Classical Heisenberg spins on the square-octagon lattice, with J₁, J₂, J₃, J₄ and J₅

The infinite square-octagon lattice consists of the integer points (x, y) with exactly one coordinate divisible by 3, with metric R² = x² + y². Each site has a classical unit vector S in three dimensions, and H = Σ J Sᵢ·Sⱼ, counting each pair once, with couplings labelled by symmetry class.

class | R² | example | pairs per site
1 | 1 | (1,0) to (2,0) | 1/2
2 | 2 | (1,0) to (0,1) | 1
3 | 4 | (−1,0) to (1,0) | 1/2
4 | 5 | (2,0) to (0,1) | 2
5 | 8 | (2,0) to (0,2) | 1

Bound the ground-state energy per site, E₀, for (J₁, J₂, J₃, J₄, J₅) = (20, 8, 1, 3, −2), (10, 10, 2, −8, 9), (−8, 1, 2, 1, −1) and (4, 1, 1, 3, 4).

Decimal bounds are rounded outwards (lower ones down, upper ones up). The field that saturates the spins is rounded up, and gaps come from the printed bounds.

The Luttinger–Tisza method relaxes |S| = 1 on every site to ⟨|S|²⟩ = 1 on average. The energy is then a quadratic form in Fourier modes, so E₀ ≥ min λ(k), where λ is the lowest eigenvalue of Λ = ½ Σ J e^(ik·r), summed over the separations r from one sublattice to another. Here k·r = ux + vy, and the sublattices are those of (0,1), (1,0), (0,2) and (2,0). The nonzero upper entries are
Λ₁₂ = (1/2)J₂ e^(i(u−v)) + (1/2)J₄(e^(i(u+2v)) + e^(i(−2u−v))) + (1/2)J₅ e^(i(−2u+2v))
Λ₁₃ = (1/2)J₁ e^(iv) + (1/2)J₃ e^(−2iv)
Λ₁₄ = Λ₂₃ = (1/2)J₂ e^(i(−u−v)) + (1/2)J₄(e^(i(2u−v)) + e^(i(−u+2v))) + (1/2)J₅ e^(i(2u+2v))
Λ₂₄ = (1/2)J₁ e^(iu) + (1/2)J₃ e^(−2iu)
Λ₃₄ = (1/2)J₂ e^(i(−u+v)) + (1/2)J₄(e^(i(2u+v)) + e^(i(−u−2v))) + (1/2)J₅ e^(i(2u−2v))

Symmetric points of the zone, with some exact eigenvalues, are:
k₁ = (0°, 0°): (J₁ − 2J₂ + J₃ − 4J₄ − 2J₅)/2, (−J₁ − J₃)/2 (×2), (J₁ + 2J₂ + J₃ + 4J₄ + 2J₅)/2
k₂ = (60°, 0°): (−J₁ − J₃)/2, (J₁ − J₃)/2, and two more
k₃ = (60°, 60°): (J₁ − J₃)/2 (×2), (2J₂ + J₃ + 2J₅ − J₁ − 4J₄)/2, (J₃ + 4J₄ − J₁ − 2J₂ − 2J₅)/2

For (20, 8, 1, 3, −2), in terms of each class's mean C = ⟨Sᵢ·Sⱼ⟩, the energy per site is E = 10C₁ + 8C₂ + (1/2)C₃ + 6C₄ − 2C₅ ≥ −53/2. A squared sum of the spins a, b, c, … of a cluster is never negative, and averaging it over the cluster's symmetry images constrains these means. Brackets give the classes of its pairs. Elaborate squares can do better than simple ones, but are listed only where they match the best bound from λ.
On the 4-site cluster a (0,−1), b (1,0), c (2,0), d (0,1) [bc in class 1; ab, bd in 2; ad in 3; ac, cd in 4], L₁ = ⟨|a + 2b + c + d|²⟩ = 7 + 4C₁ + 8C₂ + 2C₃ + 4C₄ ≥ 0.
On the triangle a (1,0), b (2,0), c (0,1) [ab in 1; ac in 2; bc in 4], L₂ = ⟨|a + b + c|²⟩ = 3 + 2C₁ + 2C₂ + 2C₄ ≥ 0.
On (1,0), (2,0), (0,2) [ab in 1; ac in 4; bc in 5], ⟨|a + 2b − c|²⟩ = 6 + 4C₁ − 2C₄ − 4C₅, so L₃ = 3 + 2C₁ − C₄ − 2C₅ ≥ 0. So E + 59/4 = (1/4)L₁ + 3L₂ + L₃ + (1 + C₁) ≥ 0.
In floating point, λ = −21/2, −13.6421, −19/2 at the symmetric points. The least found is −13.6421, at k₂. A grid of N steps along each reciprocal period misses at most B(2π/N)²/8, where B sums bounds on Λ's second derivatives in those phases. With B = 86/9, the grids N = 8, 64, 8192 (refined only where needed, in interval arithmetic) each have the least λ = −13.6421, and so prove E₀ ≥ −14.38, −13.654, −13.6422, in 0.3 s.
Coplanar spins at azimuth k·r + φ on the site at r (one φ for each sublattice), with k = (60°, −3°), φ = (0°, −177°, 126°, −57°), all at polar angle 90° (as whenever none is given), have C = (−0.77232, −0.40674, 0.16543, −0.06895, 0.54464) and E ≤ −12.3973. Coplanar spins, optimized in the 16-site cell with periods (6,0), (0,6) (directions not listed), have C = (−0.707148, −0.707066, 1, 0, 0.707066) and E ≤ −13.6421. So −13.6422 ≤ E₀ ≤ −13.6421. Relative to the size of the upper bound, the gaps were 94% (bonds), 8.1% (squares) and 0.00073% (Luttinger–Tisza, all from the grid and rounding). The lower bound used only ⟨|S|²⟩ = 1, so it holds for every mode. The uniform mode has eigenvalue 45/2, so at magnetization M, E ≥ −13.6422 + 36.1422M², and a field h ≥ 72.29, which adds −hM, saturates the spins.

For (10, 10, 2, −8, 9), E = 5C₁ + 10C₂ + C₃ − 16C₄ + 9C₅ ≥ −41.
On (−1,0), (1,0), (0,2) [ab in 3; ac, bc in 4], ⟨|a + b − 2c|²⟩ = 6 + 2C₃ − 8C₄, so L₄ = 3 + C₃ − 4C₄ ≥ 0. So E + 39 = L₄ + 5(1 + C₁) + 10(1 + C₂) + 12(1 − C₄) + 9(1 + C₅) ≥ 0.
Here λ = −6, −6, −39 at the symmetric points. The least found is −39, at k₃.
Collinear spins with k = (60°, 60°), φ = (0°, 180°, 120°, −60°) have C = (−1, −1, 1, 1, −1) and E = −39. So E₀ = −39. The gaps were 5.1% (bonds) and 0 (squares).

For (−8, 1, 2, 1, −1), E = −4C₁ + C₂ + C₃ + 2C₄ − C₅ ≥ −9.
On the square a (0,−1), b (−1,0), c (1,0), d (0,1) [ab, ac, bd, cd in 2; ad, bc in 3], ⟨|a + b + c + d|²⟩ = 4 + 8C₂ + 4C₃, so L₅ = 1 + 2C₂ + C₃ ≥ 0.
On a (1,0), b (2,0), c (0,1), d (0,2) [ab, cd in 1; ac in 2; ad, bc in 4; bd in 5], ⟨|a − b − c + d|²⟩ = 4 − 4C₁ − 2C₂ + 4C₄ − 2C₅, so L₆ = 2 − 2C₁ − C₂ + 2C₄ − C₅ ≥ 0. So E + 5 = L₅ + L₆ + 2(1 − C₁) ≥ 0.
Here λ = −5, −5, −5 at the symmetric points. The least found is −5, at every k sampled.
Collinear spins with k = (0°, 0°), φ = (0°, 180°, 0°, 180°) have C = (1, −1, 1, −1, −1) and E = −5. So E₀ = −5. The gaps were 80% (bonds) and 0 (squares).

For (4, 1, 1, 3, 4), E = 2C₁ + C₂ + (1/2)C₃ + 6C₄ + 4C₅ ≥ −27/2.
On the sites of L₄, ⟨|a + b + 2c|²⟩ = 6 + 2C₃ + 8C₄, so L₇ = 3 + C₃ + 4C₄ ≥ 0.
On the sites of L₃, ⟨|a + b + 2c|²⟩ = 6 + 2C₁ + 4C₄ + 4C₅, so L₈ = 3 + C₁ + 2C₄ + 2C₅ ≥ 0. So E + 17/2 = (1/2)L₇ + 2L₈ + (1 + C₂) ≥ 0.
Here λ = −17/2, −3.1056, −5/2 at the symmetric points. The least found is −17/2, at k₁.
Collinear spins with k = (0°, 0°), φ = (0°, 180°, 0°, 180°) have C = (1, −1, 1, −1, −1) and E = −17/2. So E₀ = −17/2. The gaps were 59% (bonds) and 0 (squares).